A band-filling lower bound for the Hubbard model on the triangular lattice at n = 7/6

Spin-½ electrons move on an infinite two-dimensional lattice. The bond vectors, in the lattice basis, are (1,0), (0,1), (1,1). Each site has six bonds.

  H = −Σ_bonds t T_ij + Σ_sites U d_i,

with T_ij = Σ_σ (c†_iσ c_jσ + h.c.), n_i = n_i↑ + n_i↓ and d_i = n_i↑ n_i↓. Here t = 1 and U = 16. There are n = 7/6 electrons per site, and e is the ground-state energy per site. How well does Pauli's principle for the Hubbard operators bound e?

Bounds are rounded outwards (lower ones down, upper ones up). Gaps and percentages come from the printed numbers.

All sites are equivalent, so a ground state averaged over lattice symmetries and spin rotations has ⟨n_iσ⟩ = 7/12. Split c_σ into ξ_σ = c_σ(1 − n_−σ) and η_σ = c_σ n_−σ. Their mean anticommutators are 5/12 and 7/12, with no cross term. On a site Σ_σ η†η = 2d and ξ†η = 0, so for any μ and λ, H − μN is a quadratic form in (ξ, η). Each level ε of the hopping matrix gives it the block [[ε − μ, ε − λ], [ε − λ, ε − μ + 8]]. Since 0 ≤ A†A ≤ {A, A†} for any sum A of these operators, the matching block of occupations lies between 0 and diag(5/12, 7/12). Its least energy f is the sum of the negative eigenvalues of that diagonal matrix times the form's block. They solve E² − τE + D = 0, with τ the product's trace and D its determinant. With both spins,
  e ≥ (7/6)μ + 2 avg f(ε),
where avg is the mean over the levels.

The band is ε = −2 cos k₁ − 2 cos k₂ − 2 cos(k₁ + k₂). Let w sum the products of t over the walks of j steps from the origin to each site. By j:
    1: 1 on (−1,−1), (−1,0), (0,−1), (0,1), (1,0), (1,1). Σw² = 6.
    2: 6 on (0,0); 2 on (−2,−1), (−1,−2), (−1,−1), (−1,0), (−1,1), (0,−1), (0,1), (1,−1), (1,0), (1,1), (1,2), (2,1); 1 on (−2,−2), (−2,0), (0,−2), (0,2), (2,0), (2,2). Σw² = 90.
    3: 15 on 6 sites; 12 on (0,0); 6 on 12 sites; 3 on 12 sites; 1 on 6 sites. Σw² = 2040.
    4: 90 on (0,0); 60 on 6 sites; 48 on 6 sites; 34 on 6 sites; 16 on 12 sites; 12 on 6 sites; 6 on 6 sites; 4 on 12 sites; 1 on 6 sites. Σw² = 54810.
    5: 360 on (0,0); 340 on 6 sites; 220 on 6 sites; 200 on 6 sites; 120 on 12 sites; 75 on 6 sites; 40 on 6 sites; 35 on 12 sites; 20 on 6 sites; 10 on 12 sites; 5 on 12 sites; 1 on 6 sites. Σw² = 1588356.
    6: 2040 on (0,0); 1680 on 6 sites; 1320 on 6 sites; 1095 on 6 sites; 690 on 12 sites; 530 on 6 sites; 330 on 6 sites; 270 on 12 sites; 156 on 6 sites; 90 on 12 sites; 66 on 12 sites; 30 on 6 sites; 20 on 6 sites; 15 on 12 sites; 6 on 12 sites; 1 on 6 sites. Σw² = 47977776.
The moment M_j = avg ε^j is (−1)^j w at the start, and M_2j = Σw². These and longer walks give M_1 = 0, M_2 = 6, M_3 = −12, M_4 = 90, M_5 = −360, M_6 = 2040, M_7 = −10080 and M_8 = 54810.

A site's |t| add up to 6, so x = ε/6 lies in [−1, 1], and any polynomial p(x) ≤ f there gives a bound. It suffices that p ≤ 0, p ≤ τ and p² − τp + D ≥ 0, which exact root isolation confirms. The mean of x^j is M_j/6^j.
  μ = 7, λ = 1.3: τ = ε − 7/3, D = −(119/144)ε − 6083/2880, p = −2.215x² + 3.503x − 3.038, and 49/6 + 2(−3.038 − 2.215 × 1/6) gives e ≥ 1.3523.
  μ = 7.3, λ = 1.5: τ = ε − 79/30, D = −0.875ε − 161/90, p = 0.677x⁴ − 0.163x³ − 2.526x² + 3.751x − 3.198, and 511/60 + 2(−3.198 − 2.526 × 1/6 − 0.163 × (−1/18) + 0.677 × 5/72) gives e ≥ 1.3908.
  μ = 7.4, λ = 1.3: τ = ε − 41/15, D = −(49/48)ε − 4291/2880, p = −2.397x⁶ − 2.342x⁵ + 2.101x⁴ + 0.903x³ − 3.069x² + 3.64x − 3.202, and 259/30 + 2(−3.202 − 3.069 × 1/6 + 0.903 × (−1/18) + 2.101 × 5/72 − 2.342 × (−5/108) − 2.397 × 85/1944) gives e ≥ 1.4050.
For the last, with each entry rounded from its exact value:
ε | τ | D | roots | f | p
−6 | −8.7333 | 4.6351 | −8.1657, −0.5676 | −8.7333 | −8.7680
−4.5 | −7.233 | 3.104 | −6.775, −0.458 | −7.233 | −7.245
−3 | −5.733 | 1.573 | −5.444, −0.289 | −5.733 | −5.735
−1.5 | −4.23333 | 0.04132 | −4.22355, −0.00978 | −4.23333 | −4.30801
0 | −2.733 | −1.490 | −3.199, 0.466 | −3.199 | −3.202
1.5 | −1.233 | −3.021 | −2.461, 1.228 | −2.461 | −2.464
3 | 0.267 | −4.552 | −2.004, 2.271 | −2.004 | −2.016
4.5 | 1.767 | −6.084 | −1.737, 3.503 | −1.737 | −2.135
6 | 3.267 | −7.615 | −1.573, 4.840 | −1.573 | −4.366

Upper bounds come from trial states. Uncorrelated sites, filled at random so as to minimize just the on-site terms, have energy 8/3. A Hartree–Fock state (local spins up to 0.42, a net spin of 0.42 per site) gives e ≤ 1.9401. Separate strips holding 5/6 of the bonds, in matrix-product states of bond dimension 120, give e ≤ 1.9428. A gap is the distance from a lower bound to 1.9401, relative to the energy 8/3 − 1.9401 ≈ 0.7266 gained over the uncorrelated sites.

Higher degrees use longer walks:
highest degree allowed | μ | λ | lower bound | gap | seconds
2 | 7 | 1.3 | 1.3523 | 81% | 0.2
4 | 7.3 | 1.5 | 1.3908 | 76% | 0.1
6 | 7.4 | 1.3 | 1.4050 | 74% | 0.2
8 | 7.47 | 1.35 | 1.4086 | 73% | 0.2
12 | 7.49 | 1.33 | 1.4162 | 72% | 0.4
16 | 7.48 | 1.32 | 1.4194 | 72% | 0.6
24 | 7.47 | 1.32 | 1.4214 | 71% | 2

Bounding the two parts of H separately gives −1.8064 for the free band (at degree 24) and 8/3 for the on-site term, or 0.8602 together, a gap of 149%. The table's last row closes 52% of that. With λ = μ, so that no multiple of ξ†η = 0 is added to H − μ Σ c†c, degree 24 gives −0.3091 in place of 1.4214.

Anderson's bound instead spreads one cell of H − μN over equivalent terms of an operator h on the sites 00 01 10 11 12 21, numbered from 1, and takes its lowest level over all particle numbers. Sites are named by position, so 10 is the site at (1,0). The best weights, at μ = 13.2, round to
  h = −0.63(T_12 + T_13)/2 − 0.56 T_14 − 0.85(T_24 + T_34)/2 − 0.46(T_25 + T_36)/2 − 0.5(T_45 + T_46)/2 + 3.21 d_1 + 5.12(d_2 + d_3)/2 + 6.09 d_4 + 1.58(d_5 + d_6)/2 − 2.58 n_1 − 4.26(n_2 + n_3)/2 − 5.08 n_4 − 1.28(n_5 + n_6)/2.
With 0, 1, 2, … electrons the lowest levels are about 0.00, −5.38, −8.63, −10.70, −12.51, −13.29, −13.931, −13.965, −13.84, −13.50, −12.93, −11.93, −10.40. The proved minimum gives e ≥ −13.9650 + 13.2 × 7/6 = 1.4350. A separate certificate, not shown, has less rounded coefficients, and its own minimum over all particle numbers gives 1.4353.
Below, U varies, and new upper bounds are from mean-field states.
U | separate parts | degree 24 | cluster | upper bound
4 | −1.1397 | −0.7817 | −1.1224 | −0.4304
8 | −0.4730 | 0.0012 | −0.1541 | 0.5149
16 | 0.8602 | 1.4214 | 1.4353 | 1.9401
32 | 3.5270 | 4.1407 | 4.2626 | 4.6068
64 | 8.8603 | 9.5027 | 9.6642 | 9.9401
The cluster beats the degree-24 bound at U = 16, 32 and 64.

Result: 1.4353 ≤ e ≤ 1.9401, a gap of 69%. The lower bound comes from the separate certificate for the cluster.